Two qubits with YY coupling, and one mode with transverse coupling

With Pauli matrices X, Y, Z and an untruncated oscillator a, in units of a's quantum,
H = 0.5(Z₁ + Z₂) − 0.5Y₁Y₂ + a†a + (0.5X₁ + 0.25X₂)(a + a†).
Bound the ground energy E from below, by sums of squares and by constraints on the ground state's moments.

Bounds are rounded outwards (lower ones down, upper ones up). Gaps and percentages come from the printed numbers.

H is real and commutes with Z₁Z₂(−1)^(a†a). A Ritz state with up to 8 quanta gives E ≤ −1.26451839, which is S ≈ 0.146 below the uncoupled level at −1.11803. Dropping the square A†A with A = 0.5X₁ + 0.25X₂ + a leaves −0.3125 + 0.5(Z₁ + Z₂) − 0.25X₁X₂ − 0.5Y₁Y₂, so E ≥ −1.3433, a gap of 0.54 S.

Any other squares A†A may be dropped too, if what remains acts on the qubits alone. Letting A combine a, a† and qubit operators of the same symmetry gives −1.2656, closing 99% of that gap. Further terms in A, the best pair first, with the runners-up in brackets:
X₁X₂a and X₁X₂a†: −1.26498, 99% closed (in their place, the pair with Z₂a would reach about −1.26499 and that with Z₁a −1.26510).
Y₁Y₂a and Y₁Y₂a†: −1.264552, 99.96% closed (in their place, the pair with Z₁Z₂a would reach about −1.264552 and that with Z₂a −1.264881).

Pruned and rounded, such a certificate is H = R + Σ Qᵢⱼvᵢ†vⱼ, with Q positive semidefinite and given by its lower triangle:
v = (X₁, X₂, iY₂, X₁Z₂, iY₁Z₂, iZ₁Y₂, a, a†, X₁X₂a, X₁X₂a†),
Q = [0.283; 0.208, 0.283; −0.204, −0.125, 0.197; 0.125, 0.204, −0.111, 0.197; 0, −0.125, −0.011, −0.125, 0.131; −0.125, 0, 0.125, 0.011, −0.088, 0.131; 0.195, 0.115, −0.058, −0.008, 0.029, −0.053, 0.475; 0.055, 0.01, −0.058, 0.008, 0.029, −0.053, 0, 0.025; 0.115, 0.195, 0.008, 0.058, −0.053, 0.029, 0.01, 0, 0.475; 0.01, 0.055, −0.008, 0.058, −0.053, 0.029, 0, −0.01, 0, 0.025].
Expanding reproduces H's terms with oscillators, here up to adjoints:
X₁a: 0.195 + 0.055 + 0.195 + 0.055 = 0.5
X₂a: 0.115 + 0.01 + 0.115 + 0.01 = 0.25
a†a: 0.475 + 0.025 + 0.475 + 0.025 = 1
iY₂a: 0.058 − 0.058 + 0.058 − 0.058 = 0
X₁Z₂a: −0.008 + 0.008 − 0.008 + 0.008 = 0
iY₁Z₂a: −0.029 + 0.029 − 0.029 + 0.029 = 0
iZ₁Y₂a: 0.053 − 0.053 + 0.053 − 0.053 = 0
X₁X₂a†a: 2·0.01 − 2·0.01 = 0
What remains is R = −1.272 + 0.002X₁X₂, whose lowest eigenvalue gives E ≥ −1.274. This short version closes 88% of the first gap.

Allowing every A that is linear in the oscillator is the same as minimizing ⟨H⟩ over moments of degree 2 with all ⟨A†A⟩ ≥ 0, and gives −1.26451852. An eigenstate also has ⟨[H, O]⟩ = 0.
A ground state has ⟨O†[H, O]⟩ ≥ 0 as well, since O cannot lower its energy. One case limits the fourth moment:
O = a²: ⟨X₁a†²a + 0.5X₂a†²a + 2a†²a²⟩ ≤ 0.

In the table O runs over the products whose commutator fits the degree, and ⟨Oᵢ†[H, Oⱼ]⟩ is a positive matrix.
constraints | moments | lower bound | gap/S | time
degree 2: squares | 27 | −1.26451852 | 8.9e-7 | 10 ms
and [H, O] | 27 | −1.26451844 | 3.4e-7 | 20 ms
and O†[H, O] | 27 | −1.26451844 | 3.4e-7 | 40 ms
degree 4: squares alone | 65 | −1.26451852 | 8.9e-7 | 20 ms
and O†[H, O] for O = a² | 65 | −1.26451849 | 6.8e-7 | 30 ms
and [H, O] | 65 | −1.26451843 | 2.7e-7 | 40 ms
and O†[H, O] | 65 | −1.26451841* | 1.4e-7 | 0.1 s
*Proved, but the solver was too inaccurate to tell whether these constraints give more.
Squares of degree 4 alone gain nothing, as their quartic terms cannot cancel. The solver's residuals are bounded with the ground state's ‖aᵏψ‖ ≤ 0.75ᵏ, which follows from taking those powers for O. Maximizing ⟨H⟩ under the last row's constraints gives E ≤ −1.2645183 with no trial state.

With ⟨H⟩ held below the Ritz bound, the sixth row encloses these moments of the equal mixture of ground states:
moment | first row's optimum (uncertified) | proved
⟨Z₁⟩ | −0.809 | [−0.8087, −0.8086]
⟨Z₂⟩ | −0.902 | [−0.9017, −0.9016]
⟨Y₁Y₂⟩ | 0.338 | [0.3378, 0.3379]
⟨X₁a⟩ | −0.295 | [−0.2952, −0.2951]
⟨X₂a⟩ | −0.170 | [−0.1699, −0.1698]
⟨a²⟩ | 0.190 | [0.1900, 0.1901]
⟨a†a⟩ | 0.140 | [0.1396, 0.1397]